A sum of squares for two coupled anharmonic coordinates

(a) A particle in two dimensions has H = −∇² + V with V = x⁴/2 + y⁴/2 + x²y/4 + 4x² (ħ²/2m = 1). E₀ is its lowest energy. Enclose E₀ between a sum of squares and a Gaussian.
(b) As in (a), with V = 2x⁴ + y⁴/2 + x²y/4 + 4x².
(c) As in (a), with V = 4x⁴ + y⁴/2 + x²y/4 + 4x².

Bounds are rounded outwards (lower ones down, upper ones up). Gaps and percentages come from the rounded numbers as printed.

(a) For any real vector field W, H = ΣAᵢ†Aᵢ + U with Aᵢ = ∂ᵢ + Wᵢ and U = V + div W − |W|². So E₀ ≥ min U.

W = (x, y) has div W = 2 and |W|² = x² + y², so
  U = x⁴/2 + y⁴/2 + x²y/4 + 3x² − y² + 2
    = (1/2)(x² − y² + 1)² + (xy + x/8)² + 127x²/64 + 3/2
and E₀ ≥ 3/2 = 1.5.

W = (2x, 3y/4) has div W = 11/4 and |W|² = 4x² + 9y²/16, so
  U = x⁴/2 + y⁴/2 + x²y/4 − 9y²/16 + 11/4
    = (1/2)(x² − y²/8 + y/8 − 1/16)² + (63/128)(y² + y/63 − 373/630)² + (1/8)(xy + x/2)² + x²/32 + (23/5040)(y + 43/23)² + 5887/2300
and E₀ ≥ 5887/2300 > 2.55.

W = (25x/12, x²/6 + 3y/4) has div W = 17/6 and |W|² = x⁴/36 + x²y/4 + 625x²/144 + 9y²/16, so
  U = 17x⁴/36 + y⁴/2 − 49x²/144 − 9y²/16 + 17/6
    = (17/36)(x² − 49/136)² + (1/2)(y² − 9/16)² + 204757/78336
and E₀ ≥ 204757/78336 > 2.61.

Upper bound. Let ψ² be Gaussian with variances (α, β) and mean (0, y₀), so that its kinetic energy is 1/(4α) + 1/(4β). Here ⟨V⟩ = 3α²/2 + y₀⁴/2 + 3y₀²β + 3β²/2 + y₀α/4 + 4α. With α = 1/4, β = 1/2 and y₀ = 0, E₀ ≤ (1 + 1/2) + (3/32 + 3/8 + 1) = 95/32 < 2.97.

So 2.61 ≤ E₀ ≤ 2.97, a gap of 12% of the zero-point energy. Numerically (uncertified) E₀ ≈ 2.926. On the same scale the lower bounds 1.50, 2.55 and 2.61 miss it by 49%, 13% and 11%, and the upper by 1.5%.

(b) W = (x, y) has div W = 2 and |W|² = x² + y², so
  U = 2x⁴ + y⁴/2 + x²y/4 + 3x² − y² + 2
    = 2(x² − y²/4 + 1/4)² + (3/8)(y² − 1)² + (xy + x/8)² + 127x²/64 + 3/2
and E₀ ≥ 3/2 = 1.5.

W = (9x/4, 3y/4) has div W = 3 and |W|² = 81x²/16 + 9y²/16, so
  U = 2x⁴ + y⁴/2 + x²y/4 − 17x²/16 − 9y²/16 + 3
    = 2(x² − y²/16 − 93/320)² + (63/128)(y² − 271/420)² + (1/4)(xy + x/2)² + 3x²/80 + 29413/11200
and E₀ ≥ 29413/11200 > 2.626.

W = (11x/5, 4y/5 + 1/25) has div W = 3 and |W|² = 121x²/25 + 16y²/25 + 8y/125 + 1/625, so
  U = 2x⁴ + y⁴/2 + x²y/4 − 21x²/25 − 16y²/25 − 8y/125 + 1874/625
    = 2(x² + y/16 − 21/100)² + (1/2)(y² − 33/50)² + (39/3200)(y − 92/195)² + 524489/195000
and E₀ ≥ 524489/195000 > 2.689.

Upper bound. Here ⟨V⟩ = 6α² + y₀⁴/2 + 3y₀²β + 3β²/2 + y₀α/4 + 4α. With α = 1/5, β = 2/5 and y₀ = 0, E₀ ≤ (5/4 + 5/8) + (6/25 + 6/25 + 4/5) = 631/200 = 3.155.

So 2.689 ≤ E₀ ≤ 3.155, a gap of 15% of the zero-point energy. Numerically (uncertified) E₀ ≈ 3.1247. On the same scale the lower bounds 1.500, 2.626 and 2.689 miss it by 52%, 16% and 14%, and the upper by 0.97%.

(c) W = (x, y) has div W = 2 and |W|² = x² + y², so
  U = 4x⁴ + y⁴/2 + x²y/4 + 3x² − y² + 2
    = 4(x² − y²/4 + 1/4)² + (1/4)(y² − 1)² + 2(xy + x/16)² + 127x²/128 + 3/2
and E₀ ≥ 3/2 = 1.5.

W = (9x/4, 3y/4) has div W = 3 and |W|² = 81x²/16 + 9y²/16, so
  U = 4x⁴ + y⁴/2 + x²y/4 − 17x²/16 − 9y²/16 + 3
    = 4(x² − y²/32 − 21/128)² + (127/256)(y² − 309/508)² + (1/4)(xy + x/2)² + 3x²/16 + 22017/8128
and E₀ ≥ 22017/8128 > 2.70.

W = (12x/5, 4y/5) has div W = 16/5 and |W|² = 144x²/25 + 16y²/25, so
  U = 4x⁴ + y⁴/2 + x²y/4 − 44x²/25 − 16y²/25 + 16/5
    = 4(x² − y²/32 − 93/400)² + (127/256)(y² − 2234/3175)² + (1/4)(xy + x/2)² + 3x²/80 + 217342/79375
and E₀ ≥ 217342/79375 > 2.73.

Upper bound. Here ⟨V⟩ = 12α² + y₀⁴/2 + 3y₀²β + 3β²/2 + y₀α/4 + 4α. With α = 1/6, β = 1/2 and y₀ = 0, E₀ ≤ (3/2 + 1/2) + (1/3 + 3/8 + 2/3) = 27/8 < 3.38.

So 2.73 ≤ E₀ ≤ 3.38, a gap of 20% of the zero-point energy. Numerically (uncertified) E₀ ≈ 3.325. On the same scale the lower bounds 1.50, 2.70 and 2.73 miss it by 55%, 19% and 18%, and the upper by 1.7%.